Lowest energy at 5 flux quanta per cell in a hexagonal lattice with plane group p6mm

A spinless charge in the infinite plane has H = (−i∇ − A)² + V, with

V = 0.4 C₁ + 0.2 C₂
C₁ = cos(2x − y) + cos(x − 2y) + cos(x + y)
C₂ = cos(3x − 2y) + cos(3x − y) + cos(2x − 3y) + cos(2x + y) + cos(x − 3y) + cos(x + 2y)

The coordinates are the phases bᵢ·r of the cell's reciprocal basis, so ∇² = ∂x² + ∂x∂y + ∂y², with energies in units of ħ²b₁²/2m. Reciprocal vectors G = (h, j) have integer entries, and |G|² = h² + hj + j². Lengths are in units of 1/b₁. The field B = curl A is uniform, and B times the cell's area is 2π × 5. Bound the bottom E₀ of the spectrum.

Bounds are rounded outwards (lower ones down, upper ones up) unless marked ≈, and the factors exp(−X/2) and √(1 − exp(−X)) below are rounded up. Percentages come from the printed numbers.

The cell's area is 4π²/√0.75, so B ≈ 0.6891611, and without V the Landau levels are (2n + 1)B. Term by term V ≥ −(0.4×3 + 0.2×6) = −2.4, and subdividing the cell proves V ≥ v = −0.801. Hence E₀ ≥ B + v ≥ −0.112. By the diamagnetic inequality, E₀ is also at least its value with no field, which plane waves put above −0.086. To mix the two, let K = (−i∇ − A)² ≥ B and write H = 0.8K + (0.2K + V). The bracket is at least the bottom of −0.2∇² + V, which plane waves put above −0.273. So E₀ ≥ 0.8B − 0.273 ≥ 0.278, better than either.

Let P project on the lowest Landau level. It turns a wave exp(iG·r) into exp(−X/2) times a unitary, with X = |G|²/2B. These are the waves of V and V²:

wave | G² | sum of coefficients' sizes ≤ | X | exp(−X/2) ≤
C₁ | 3 | 3 | 2.18 | 0.337
C₂ | 7 | 6 | 5.08 | 0.079
C₃ = cos x + cos y + cos(x − y) | 1 | 3 | 0.726 | 0.696
C₄ = cos 2x + cos 2y + cos(2x − 2y) | 4 | 3 | 2.90 | 0.235
C₅ = cos 3x + cos 3y + cos(3x − 3y) | 9 | 3 | 6.53 | 0.039
C₆ = cos(4x − 2y) + cos(2x − 4y) + cos(2x + 2y) | 12 | 3 | 8.71 | 0.013
C₇ = cos(4x − 3y) + cos(4x − y) + cos(3x − 4y) + cos(3x + y) + cos(x − 4y) + cos(x + 3y) | 13 | 6 | 9.43 | 0.009
C₈ = cos 4x + cos 4y + cos(4x − 4y) | 16 | 3 | 11.6 | 0.004
C₉ = cos(5x − 3y) + cos(5x − 2y) + cos(3x − 5y) + cos(3x + 2y) + cos(2x − 5y) + cos(2x + 3y) | 19 | 6 | 13.8 | 0.002
C₁₀ = cos(5x − 4y) + cos(5x − y) + cos(4x − 5y) + cos(4x + y) + cos(x − 5y) + cos(x + 4y) | 21 | 6 | 15.2 | 0.001
C₁₁ = cos 5x + cos 5y + cos(5x − 5y) | 25 | 3 | 18.1 | 0.001
C₁₂ = cos(6x − 3y) + cos(3x − 6y) + cos(3x + 3y) | 27 | 3 | 19.6 | 0.001
C₁₃ = cos(6x − 4y) + cos(6x − 2y) + cos(4x − 6y) + cos(4x + 2y) + cos(2x − 6y) + cos(2x + 4y) | 28 | 6 | 20.3 | 0.001

So ‖PVP‖ ≤ 1.2×0.337 + 1.2×0.079 = 0.4992. Each wave leaks out of the level with amplitude √(1 − exp(−X)), so the squared coupling to higher levels is at most (1.2×0.942 + 1.2×0.997)² ≤ 5.42. It's also at most ‖PV²P‖, and
V² = 0.36 + 0.2 C₁ + 0.12 C₂ + 0.2 C₃ + 0.16 C₄ + 0.16 C₅ + 0.12 C₆ + 0.08 C₇ + 0.2 C₈ + 0.08 C₉ + 0.04 C₁₀ + 0.04 C₁₁ + 0.04 C₁₂ + 0.02 C₁₃
makes that at most 0.36 + 0.6×0.337 + 0.72×0.079 + 0.6×0.696 + 0.48×0.235 + 0.48×0.039 + 0.36×0.013 + 0.48×0.009 + 0.6×0.004 + 0.48×0.002 + 0.24×0.001 + 0.12×0.001 + 0.12×0.001 + 0.12×0.001 ≤ 1.19. The two blocks of H are at least B − 0.4992 ≥ 0.1899 and 3B + v ≥ 1.2664. The 2×2 matrix with that diagonal and squared coupling 1.19 gives E₀ ≥ −0.489, which is no improvement. From above, the level's Gaussian state damps each wave by exp(−X). Centred at (0, 2/3)π, where C₁ ≈ −1.50 and C₂ ≈ 0, it gives E₀ ≤ 0.622.

The unitaries for (1, 0) and (0, 1) commute up to exp(±2πi × 1/5), so they reduce to 5×5 clock and shift matrices, times phases exp(iθ₁) and exp(iθ₂). Now let P keep N levels. At each θ, Ritz's method gives an upper bound. Any E < (2N + 1)B + v is a lower one if no eigenvalue falls below it on subtracting [PV²P − (PVP)²]/[(2N + 1)B + v − E] (Schur). The best state's energy is stationary in θ, so a grid of half-spacing δ misses it by at most ½Σ|V(G)|(|h| + |j|)²δ² ≈ 14.4δ², an allowance that the lower bounds include.

N | (2N + 1)B + v | E₀ ≥ | E₀ ≤ | width/(B − E₀) | allowance for θ | time
1 | 1.27 | 0.149 | 0.421 | 91% | 0.0019 | 2.6 s
2 | 2.64 | 0.326 | 0.418 | 31% | 0.0019 | 1.1 s
4 | 5.40 | 0.375 | 0.417 | 14% | 0.00022 | 1.8 s
8 | 10.91 | 0.3900 | 0.3930 | 1.0% | 2.4×10⁻⁵ | 5.2 s
20 | 27.45 | 0.390316 | 0.390343 | 0.0090% | 2.4×10⁻⁵ | 16 s

So 0.390316 ≤ E₀ ≤ 0.390343, and the lattice lowers the energy by between 0.298818 and 0.298846. The lowest level's upper bound alone finds 90% of the proved 0.298818. At other fields:

flux quanta | B | E₀ | B − E₀
0 | 0 | [−0.086, −0.085] | [0.085, 0.086]
3 | 0.4135 | [0.178, 0.180] | [0.233, 0.236]
5 | 0.6891611 | [0.390316, 0.390343] | [0.298818, 0.298846]
10 | 1.3783 | [0.976, 0.977] | [0.401, 0.403]